Weighted clusters for the spin-1/2 XXZ model in a field on a bond-depleted body-centred cubic lattice, J = (1, 0.5), Δ = 0.5, h = 2

Spins 1/2 sit on an infinite body-centred cubic lattice with 1/4 of its bonds removed. Its 3D cell has four sites (A1, A2, B1, B2), and B1(0,−1,0) is B1 shifted by (0,−1,0) cells. Each cell's twelve bonds form two symmetry classes:
class 1, J₁ = 1: A1–B1, A1–B1(0,−1,0), A1–B1(0,0,1), A1–B1(−1,−1,0), A2–B2, A2–B2(0,1,0), A2–B2(0,0,−1), A2–B2(1,1,0) (making separate nets)
class 2, J₂ = 0.5: A1–A2, A1–A2(1,0,0), A1–A2(0,−1,0), A1–A2(0,−1,−1) (making a connected net)
H = Σ J (SˣᵢSˣⱼ + SʸᵢSʸⱼ + Δ SᶻᵢSᶻⱼ) − h Σ Sᶻᵢ counts each bond once, with Δ = 0.5, h = 2 and ħ = 1. Bound the ground-state energy per site, e.

Bounds are rounded outwards (lower ones down, upper ones up), and the levels in the term-by-term sum down; a tiny safety margin can shift even round values. Unless stated otherwise, gaps and percentages come from the printed numbers.

Let t₁, t₂ be the means of ⟨SˣSˣ + SʸSʸ⟩ over each class, z₁, z₂ those of ⟨SᶻSᶻ⟩ over each class and m(A), m(B) those of ⟨Sᶻ⟩ over each letter's sites. Then e = 2t₁ + 0.5 t₂ + z₁ + 0.25 z₂ − m(A) − m(B). Let each bond take the field (1/3)|J| from an A site and 0.5 |J| from a B site. One bond splits by its total Sᶻ, with levels −0.125 ± √(0.5² + (1/12)²), −7/24, 13/24 in class 1; −0.3125, 0.1875, −5/48, 11/48 in class 2. Term by term, e ≥ −2 × 0.6319 − 0.3125 = −1.5763.

Any state bounds e from above. These repeat a unit along the given cell vectors, perhaps with commuting or disjoint gates on top, so that interval arithmetic can evaluate them on the infinite lattice.
optimized unit | repeated by | e ≤
four unentangled spins | (1,0,0) (0,1,0) (0,0,1) | −0.9035
four spins with 12 commuting gates exp(−iθSᶻSᶻ), one a bond, in local axes | (1,0,0) (0,1,0) (0,0,1) | −0.9400
two 12-site clusters | (2,1,0) (1,−1,0) (0,1,2) | −0.9231
one 16-site cluster joined by four 4-site gates | (1,2,0) (1,0,0) (0,1,2) | −0.9361

For Anderson's cluster bound, spread one cell's total couplings, 8 for t₁, 2 for t₂, 4 for z₁, 1 for z₂, −4 for m(A) and −4 for m(B), over the matching terms in a cluster, to make an operator W. Averaged over its symmetry copies, ⟨W⟩ = 4e in the ground state, so e ≥ λ/4 for its lowest eigenvalue λ. The weights can be tuned, and other terms added with weights that cancel over equivalent places, since neither changes that average. These are six of 45 clusters tried with tuned weights, each the best trade-off of bound and simplicity in its size range, except IV, picked as a weaker contrast:
I, A1 with four of its eight neighbours: A1, A2(0,−1,0), B1(0,−1,0), B1(0,0,1), B1(−1,−1,0)
II, a square with two of its 20 neighbours and one further site: A1, A2, B2, A2(0,−1,0), A2(0,0,1), A2(−1,−1,0), A1(−1,0,1)
III, a class-1 bond with seven of its ten neighbours: A1, B1, A2(0,−1,0), A2, A2(1,0,0), A2(0,−1,−1), A1(0,1,0), A1(0,0,−1), A1(1,1,0)
IV, A1 with four of its eight neighbours and six further sites: A1, A2, A2(1,0,0), A2(0,−1,0), A2(0,−1,−1), B2, B2(1,0,0), B2(0,0,−1), B2(1,1,0), B2(1,0,−1), B2(0,−1,−1)
V, a class-1 bond with its ten neighbours: A1, B1, A2(0,−1,0), A2, A2(1,0,0), A2(0,−1,−1), A1(0,1,0), A1(0,0,−1), A1(1,1,0), B1(0,−1,0), B1(0,0,1), B1(−1,−1,0)
VI, a class-1 bond with its ten neighbours and one further site: A1, B1, A2(0,−1,0), B2(0,−1,0), A2, A2(1,0,0), A2(0,−1,−1), A1(0,1,0), A1(0,0,−1), A1(1,1,0), B1(0,−1,0), B1(0,0,1), B1(−1,−1,0)

The table has certified lower bounds on e, with the number of free weights in brackets. The gap is from a row's best bound to the best trial state's energy, relative to that energy's magnitude, 0.9400.
cluster | sites | bonds by class | equal weights | tuned weights | added pair terms | added three-site terms | gap | seconds
I | 5 | 3+1 | −1.3023 | −1.1019 (1) | none free | none free | 17% | 0.1
II | 7 | 4+4 | −1.0710 | −1.0437 (1) | −1.0406 (3) | −1.0392 (7) | 11% | 0.7
III | 9 | 4+7 | −1.1246 | −1.0196 (9) | −1.0179 (15) | −1.0169 (49) | 8.2% | 1
IV | 11 | 12+4 | −1.0438 | −1.0348 (1) | none free | none free | 10% | 0.8
V | 12 | 7+7 | −1.2643 | −0.9853 (12) | −0.9787 (26) | −0.9773 (109)* | 4.0% | 52
VI | 13 | 8+7 | −1.2212 | −0.9845 (15) | −0.9770 (33) | not run | 3.9% | 25
A * marks a search that stopped early. On VI, tuned weights close 84% of the gap from −1.2212 and added pair terms 2.7%. The 9 sites of III beat the 11 of IV by 0.0179.

Number the sites of V from 1 to 12. Each row's terms share its weight evenly.
for | terms | equal weight | mean in a ground state of that W | tuned weight
t₁ | 1–2 | 8/7 | −0.151 | 4.81
t₁ | 1–10, 1–11, 1–12 | 24/7 | −0.215 | 1.36
t₁ | 2–7, 2–8, 2–9 | 24/7 | −0.277 | 1.83
t₂ | 1–3 | 2/7 | −0.065 | 0.62
t₂ | 1–4, 1–5, 1–6 | 6/7 | −0.087 | 1.78
t₂ | 4–7, 5–9, 6–8 | 6/7 | −0.044 | −0.4
z₁ | 1–2 | 4/7 | −0.043 | −2.57
z₁ | 1–10, 1–11, 1–12 | 12/7 | −0.151 | 3.48
z₁ | 2–7, 2–8, 2–9 | 12/7 | −0.056 | 3.09
z₂ | 1–3 | 1/7 | −0.123 | 0.13
z₂ | 1–4, 1–5, 1–6 | 3/7 | −0.123 | 0.5
z₂ | 4–7, 5–9, 6–8 | 3/7 | 0.149 | 0.37
m(A) | 1 | −0.5 | −0.240 | −2.26
m(A) | 3 | −0.5 | 0.494 | −0.11
m(A) | 4, 5, 6 | −1.5 | 0.484 | −0.34
m(A) | 7, 8, 9 | −1.5 | 0.311 | −1.29
m(B) | 2 | −1 | 0.058 | −2.78
m(B) | 10, 11, 12 | −3 | 0.434 | −1.22
Equal weights let m(A) be −0.240 on site 1 but 0.494 on the equivalent site 3. Tuning gives these two terms the weights −2.3 and −0.11, and both means become 0.176 in a mixture of the tuned W's lowest states. For total Sᶻ = −2, −1, 0, 1, 2, W's lowest levels are −3.8468, −3.9217, −3.9411, −3.9153, −3.9411, and no other sector goes below the least of them. With these rounded weights, interval Cholesky factorization proves W ≥ −3.9412, so e ≥ −0.9853.

That optimum still tells apart operators that the lattice makes equivalent. Added terms equalize the sets (a), (b) and (c) in turn, each the best of up to four tried, using six of the 14 further free weights.
set | added terms | mean just before its turn | weight
(a) | SˣSˣ + SʸSʸ on 1–7, 1–8, 1–9 | 0.217 | −0.91
(a) | SˣSˣ + SʸSʸ on 3–4, 3–5, 3–6 | 0.243 | 0.27
(a) | SˣSˣ + SʸSʸ on 4–5, 4–6, 5–6 | 0.245 | −0.02
(a) | SˣSˣ + SʸSʸ on 7–8, 7–9, 8–9 | 0.245 | 0.66
(b) | SˣSˣ + SʸSʸ on 2–4, 2–5, 2–6 | 0.187 | −0.99
(b) | SˣSˣ + SʸSʸ on 3–10, 3–11, 3–12 | 0.202 | 0.67
(b) | SˣSˣ + SʸSʸ on 4–11, 4–12, 5–10, 5–11, 6–10, 6–12 | 0.203 | 0.32
(c) | SˣSˣ + SʸSʸ on 2–10, 2–11, 2–12 | 0.162 | −0.5
(c) | SˣSˣ + SʸSʸ on 10–11, 10–12, 11–12 | 0.170 | 0.5
The 18 earlier weights are now 1.96, 2.48, 3.56, 1.39, 1.36, −0.75, 0.98, 1.99, 1.03, −0.61, 0.91, 0.7, −2.76, 0.06, −0.42, −0.88, −3.27, −0.73. With this rounding, W ≥ −3.9196, so e ≥ −0.9799, a gain of 0.0054. With unrounded weights, the three steps bring 61%, 31% and 8% of the gain. The table's −0.9787 comes from a separate certificate, with all 26 free weights tuned to seven decimals.

The best lower bound is the table's entry for VI with added pair terms, whose certificate isn't printed. So −0.9770 ≤ e ≤ −0.9400, which is 0.0365 to 0.0735 below the unentangled state's −0.9035. Diagonalizing 16 sites with periods (1,2,1) (1,0,1) (1,0,−1) gives an uncertified −0.9721.
uncertified mean | optimum of cluster VI | best trial state | difference × coefficient in e
t₁ | −0.2105 | −0.1941 | 0.0328
t₂ | −0.2249 | −0.2139 | 0.0055
z₁ | 0.0227 | 0.0351 | 0.0124
z₂ | 0.0101 | 0.0202 | 0.0025
m(A) | 0.1734 | 0.1805 | −0.0071
m(B) | 0.2954 | 0.3046 | −0.0092
The last column adds up to 0.0369, which differs from cluster VI's gap of 0.0370 owing to rounding.

Retuning cluster V, without added terms, at other values of h gives these bounds, beside some of its uncertified means:
h | e ≥ | m(A) | m(B)
0.5 | −0.7669 | 0.03 | 0.09
1 | −0.8114 | 0.06 | 0.17
1.5 | −0.8849 | 0.12 | 0.23
2.5 | −1.1154 | 0.23 | 0.34
3 | −1.2763 | 0.30 | 0.39
4 | −1.6876 | 0.50 | 0.50
Used as a trial state at another h, the original ground state has energy e + (−0.5 m(A) − 0.5 m(B))(h − 2), which can't be below that row's bound. Since e ≤ −0.9400, h = 3 gives 0.5 m(A) + 0.5 m(B) ≤ (−1.2763 + 0.9400)/(−1) ≤ 0.337 and h = 1 gives 0.5 m(A) + 0.5 m(B) ≥ (−0.8114 + 0.9400)/1 ≥ 0.128.